CH⁶⁺ at a bond length of 1: a lower bound from the local energy, built term by term

An electron moves around two fixed nuclei on the z axis: A, of charge 6, at z = −0.5, and B, of charge 1, at z = 0.5. Its distances are a from A and b from B. E is the ground-state energy. In atomic units, without the constant Coulomb energy between A and B,
  H = −∇²/2 + V, with V = −6/a − 1/b.
A large variational calculation gives E ≈ −19.0019 (computed), and the continuum starts at 0. The task is to prove a lower bound without a basis set.

The configurations are |a − b| ≤ 1 ≤ a + b. Let c = (a² + b² − 1)/(2ab), the cosine of the angle between the directions to A and B. The lowest state is unique and has no nodes, so it is a function of a and b. With Δ = ∇²,
  |∇a|² = 1, |∇b|² = 1, ∇a·∇b = c, Δa = 2/a, Δb = 2/b.

The local energy of φ = exp(−S) is
  W = Hφ/φ = V + ΔS/2 − |∇S|²/2.
For any state ψ of this form, integration by parts gives ⟨ψ|H − W|ψ⟩ = ∫|∇ψ − ψ∇φ/φ|²/2 ≥ 0, so E ≥ inf W (Barta's inequality). Here S must be finite inside the region. It may have cusps, but no kink across a surface, which would add a delta function to W. W is concave in the coefficients of S, so optimizing them is a convex problem with one constraint for each configuration, and only a few constraints are active. Adding a multiple of f to S changes W at the rate Δf/2 − ∇S·∇f. It can raise the best bound by at most its coefficient times the sum of these rates, weighted by the active constraints' Lagrange multipliers. Limits are for ε → 0⁺. Where W diverges, the constraint is that its leading coefficient is not negative, and the rates are those of that coefficient. The rates use the printed coefficients. Multipliers and optimized values are only computed. The multipliers add up to 1, apart from those where W diverges, and negligible ones are left out. “Proved” means that W ≥ the bound, with its denominators cleared, was verified rigorously for all configurations by Bernstein subdivision. Proved bounds are rounded down, and the gaps and their percentages come from the bounds and E as printed.

Start with S = αa + βb, for which
  W = (α − 6)/a + (β − 1)/b − α²/2 − β²/2 − αβc.
With β = 1 and α = 6, E ≥ −24.5 is proved, which leaves a gap of 5.5 to the computed E.
At the optimum, the active constraints are:
  (1) a = 0.2, b = 1.2 (on the axis, on the side of A): W = −α²/2 − αβ − β²/2 + 5α + 5β/6 − 185/6, multiplier 1
  (2) a = 1 + ε, b = ε (at B): εW → β − 1, multiplier 6.2
  (3) a = ε, b = 1 + ε (at A): εW → α − 6, multiplier 2
Constraint (1) lies on a = b − 1, where
  W = (β − 1)/b − (α + β)²/2 + (α − 6)/(b − 1).

Each new term comes from a scan of simple ones, with constants sized from the variational wave function. Every candidate in turn is added, with all the coefficients roughly optimized, and one is picked by how much of the gap it closes, with a penalty for a long Δf. The other candidates shown are sampled afterwards, favouring those that gain, but leaving out any that beat it or nearly tie. Pairs of the candidates shown are tried too, though some may be skipped. A pair is kept only if it looks clearly better than those tried that include the term picked and have no tiny coefficient. The search also tries dropping a term that it added earlier, or changing any constant in it. These tries are reported only when they are adopted.

Round 1. About 55 candidates are tried for a term γf, including these:
  f = (a − b)⁴, Δf = 8(a − b)³/a − 8(a − b)³/b + 24(1 − c)(a − b)².
  f = a²/(0.03 + a²), Δf = 6/(0.03 + a²) − 14a²/(0.03 + a²)² + 8a⁴/(0.03 + a²)³.
  f = a², Δf = 6. It makes ε²W → −2γ² at a = 1/ε + 1, b = 1/ε, so γ = 0.
  f = ab/(1 + a + b), Δf = −(1 − 3a² + 2ab − 3b² − 2a³ − 2b³)/(ab(1 + a + b)²).
  f = a/(a + b), Δf = 2/(a(a + b)) − 2(2 + c)/(a + b)² − 2a/(b(a + b)²) + 4a(1 + c)/(a + b)³.
  f = ln(1.5 − a + b), Δf = −2/(a(1.5 − a + b)) + 2/(b(1.5 − a + b)) + 2(c − 1)/(1.5 − a + b)².
One more from the sample is left out, because its weighted sum of rates is unreliable.
With all the coefficients optimized again:
  f | rates at (1), (2), (3) | weighted sum | best γ | bound
  (a − b)⁴ | −17, −4, −4 | −50 | −0.12 | −19.92
  a²/(0.03 + a²) | −13, 0, 0 | −13 | no gain (meaning under about 1% of what is left to gain)
  ab/(1 + a + b) | −1.2, 0.5, 0.5 | 2.9 | 2.1 | −19.62
  a/(a + b) | −1.3, −1, 1 | −5.5 | no gain
  ln(1.5 − a + b) | −1.7, 2, −0.4 | 9.9 | 0.61 | −19.08
Keep ln(1.5 − a + b), so that S = αa + βb + γ ln(1.5 − a + b).
With γ = 0.61, β = −0.21 and α = 6.26, E ≥ −19.082 is proved, which leaves a gap of 0.080.
At the optimum, the active constraints are:
  (1) a = 0.165, b = 1.014 (on the side of A): multiplier 0.99
  (2) a = 1.1, b = 0.1 (on the axis, on the side of B): multiplier 0.01
Constraint (2) lies on a = 1 + b, where
  W = (β + 2γ − 1)/b − (α + β)²/2 + (α − 2γ − 6)/(1 + b).

Round 2. About 50 candidates are tried for a term δf, including these:
  f = b²/(1 + b²), Δf = −2(b² − 3)/(1 + b²)³.
  f = (a − b)⁶, Δf = 12(a − b)⁵/a − 12(a − b)⁵/b + 60(1 − c)(a − b)⁴.
  f = a/(1 + b), Δf = 2/(a(1 + b)) − 2a/(b(1 + b)²) − 2c/(1 + b)² + 2a/(1 + b)³.
  f = (a − b)³, Δf = −6a²/b + 30a + 6b²/a − 30b − 12ac + 12bc.
With all the coefficients optimized again:
  f | rates at (1), (2) | weighted sum | best δ | bound
  b²/(1 + b²) | −0.28, 1.7 | −0.26 | −0.15 | −19.0455
  (a − b)⁶ | 13, −55 | 12 | 0.0021 | −19.0596
  a/(1 + b) | 0.0075, −8.3 | −0.076 | −0.066 | −19.0768
  (a − b)³ | −4.0, −27 | −4.2 | −0.0088 | −19.0464
Keep b²/(1 + b²), so that S = αa + βb + γ ln(1.5 − a + b) + δb²/(1 + b²).
With δ = −0.15, γ = 0.63, β = −0.147 and α = 6.266, E ≥ −19.047 is proved, which leaves a gap of 0.045.
At the optimum, the active constraints are:
  (1) a = 0.145, b = 0.953 (on the side of A): multiplier 0.66
  (2) a = 0.22, b = 1.22 (on the axis, on the side of A): multiplier 0.32
  (3) a = 1.2, b = 0.2 (on the axis, on the side of B): multiplier 0.02

Round 3. About 45 candidates are tried for a term ηf, including these:
  f = (a − b)⁴.
  f = ln(0.5 + a + b), Δf = 2/(a(0.5 + a + b)) + 2/(b(0.5 + a + b)) − 2(1 + c)/(0.5 + a + b)².
  f = ln(0.3 + a), Δf = 2/(a(0.3 + a)) − 1/(0.3 + a)².
  f = ab/(0.5 + a + b), Δf = 2a/(b(0.5 + a + b)) + 2b/(a(0.5 + a + b)) + 2c/(0.5 + a + b) − 2a(2 + c)/(0.5 + a + b)² − 2b(2 + c)/(0.5 + a + b)² + 4ab(1 + c)/(0.5 + a + b)³.
With all the coefficients optimized again:
  f | rates at (1), (2), (3) | weighted sum | best η | bound
  (a − b)⁴ | 13, −15, −17 | 3.4 | 0.0025 | −19.040
  ln(0.5 + a + b) | 1.87, −4.01, −3.87 | −0.13 | −0.051 | −19.043
  ln(0.3 + a) | −0.47, −4.8, −3.7 | −1.9 | −0.011 | −19.030
  ab/(0.5 + a + b) | 0.16, −1.2, −0.91 | −0.30 | −0.12 | −19.016
Keep ab/(0.5 + a + b), so that S = αa + βb + γ ln(1.5 − a + b) + δb²/(1 + b²) + ηab/(0.5 + a + b).
With η = −0.12, δ = −0.153, γ = 0.672, β = −0.1623 and α = 6.3488, E ≥ −19.016 is proved, which leaves a gap of 0.014.
At the optimum, the active constraints are:
  (1) a = 0.203, b = 0.984 (on the side of A): multiplier 0.85
  (2) a = 0.8, b = 1.8 (on the axis, on the side of A): multiplier 0.13
  (3) a = 1.18, b = 0.2 (on the side of B): multiplier 0.02
  (4) a = ε, b = 1 + ε (at A): εW → α − 2γ/5 + 2η/3 − 6, multiplier 1.6

Round 4. Try other constants in the term b²/(1 + b²), written as b²/(k + b²):
  k = 0.2: −19.0247
  k = 0.5: −19.0134
Keep k = 0.5, so that S = αa + βb + γ ln(1.5 − a + b) + δb²/(0.5 + b²) + ηab/(0.5 + a + b).
With η = −0.12, δ = −0.114, γ = 0.68, β = −0.1926 and α = 6.352, E ≥ −19.0138 is proved, which leaves a gap of 0.012.
At the optimum, the active constraints are:
  (1) a = 0.213, b = 1.068 (on the side of A): multiplier 0.8192
  (2) a = 0.265, b = 0.735 (between A and B, on the side of A): multiplier 0.18
  (3) a = 1.13, b = 0.16 (on the side of B): multiplier 0.0008
  (4) a = ε, b = 1 + ε (at A): εW → α − 2γ/5 + 2η/3 − 6, multiplier 1.5

Round 5. About 35 candidates are tried for a term ζf, including these:
  f = ln(0.03 + a²), Δf = 6/(0.03 + a²) − 4a²/(0.03 + a²)².
  f = a²/(0.1 + a²), Δf = 6/(0.1 + a²) − 14a²/(0.1 + a²)² + 8a⁴/(0.1 + a²)³.
  f = ln(0.5 + a + b).
One more from the sample is left out, because its weighted sum of rates is unreliable.
With all the coefficients optimized again:
  f | rates at (1), (2), (3), (4) | weighted sum | best ζ | bound
  ln(0.03 + a²) | −10, −15, −9.3, 0 | −11 | −0.00039 | −19.0104
  a²/(0.1 + a²) | −3.8, −6.1, −0.74, 0 | −4.2 | −0.0011 | −19.0098
  ln(0.5 + a + b) | −2.06, 3.42, −2.76, 0.667 | −0.074 | −0.0084 | −19.0129
Keep a²/(0.1 + a²), so that S = αa + βb + γ ln(1.5 − a + b) + δb²/(0.5 + b²) + ηab/(0.5 + a + b) + ζa²/(0.1 + a²).
With ζ = −0.001, η = −0.14, δ = −0.114, γ = 0.698, β = −0.1997 and α = 6.3726, E ≥ −19.0101 is proved, which leaves a gap of 0.0082.
At the optimum, the active constraints are:
  (1) a = 0.117, b = 1.021 (on the side of A): multiplier 0.45
  (2) a = 0.34, b = 1.12 (on the side of A): multiplier 0.41
  (3) a = 0.3, b = 0.7 (between A and B, on the side of A): multiplier 0.14
  (4) a = ε, b = 1 + ε (at A): εW → α − 2γ/5 + 2η/3 − 6, multiplier 0.5

Round 6. About 30 candidates are tried for a term κf, including these:
  f = 1/(a² + b²), Δf = −4(2 − a² − b²)/(a² + b²)³.
  f = a²/(1 + a), Δf = 6/(1 + a) − 6a/(1 + a)² + 2a²/(1 + a)³.
  f = b/(0.1 + a), Δf = 2/(b(0.1 + a)) − 2b/(a(0.1 + a)²) − 2c/(0.1 + a)² + 2b/(0.1 + a)³.
  f = ln(0.3 + a²), Δf = 6/(0.3 + a²) − 4a²/(0.3 + a²)².
  f = (a − b)⁴.
One more from the sample is left out, because its weighted sum of rates is unreliable.
With all the coefficients optimized again:
  f | rates at (1), (2), (3), (4) | weighted sum | best κ | bound
  1/(a² + b²) | 2.31, 5.24, −28.5, 0 | −0.80 | −0.0032 | −19.0080
  a²/(1 + a) | 1.22, −0.951, −0.585, 0 | 0.077 | 0.0052 | −19.0095
  b/(0.1 + a) | 38, 24, 47, −100 | −16 | no gain
  ln(0.3 + a²) | 4.8, −4.0, −2.5, 0 | 0.17 | 0.0013 | −19.0097
  (a − b)⁴ | −1.4, 5.7, 6.4, −4 | 0.60 | no gain
Keep 1/(a² + b²), so that S = αa + βb + γ ln(1.5 − a + b) + δb²/(0.5 + b²) + ηab/(0.5 + a + b) + ζa²/(0.1 + a²) + κ/(a² + b²).
With κ = −0.003, ζ = −0.001, η = −0.135, δ = −0.14, γ = 0.7, β = −0.1952 and α = 6.37, E ≥ −19.0083 is proved, which leaves a gap of 0.0064.

In all, S = 6.37a − 0.1952b + 0.7 ln(1.5 − a + b) − 0.14b²/(0.5 + b²) − 0.135ab/(0.5 + a + b) − 0.001a²/(0.1 + a²) − 0.003/(a² + b²)
gives E ≥ −19.0083. The gap is 0.12% of the first one, and 0.034% of the binding energy. Optimized, all the terms give −19.0080, and leaving out one that was added earlier would give:
  without ln(1.5 − a + b): −19.46
  without b²/(0.5 + b²): −19.0213
  without ab/(0.5 + a + b): −19.033
  without a²/(0.1 + a²): −19.0101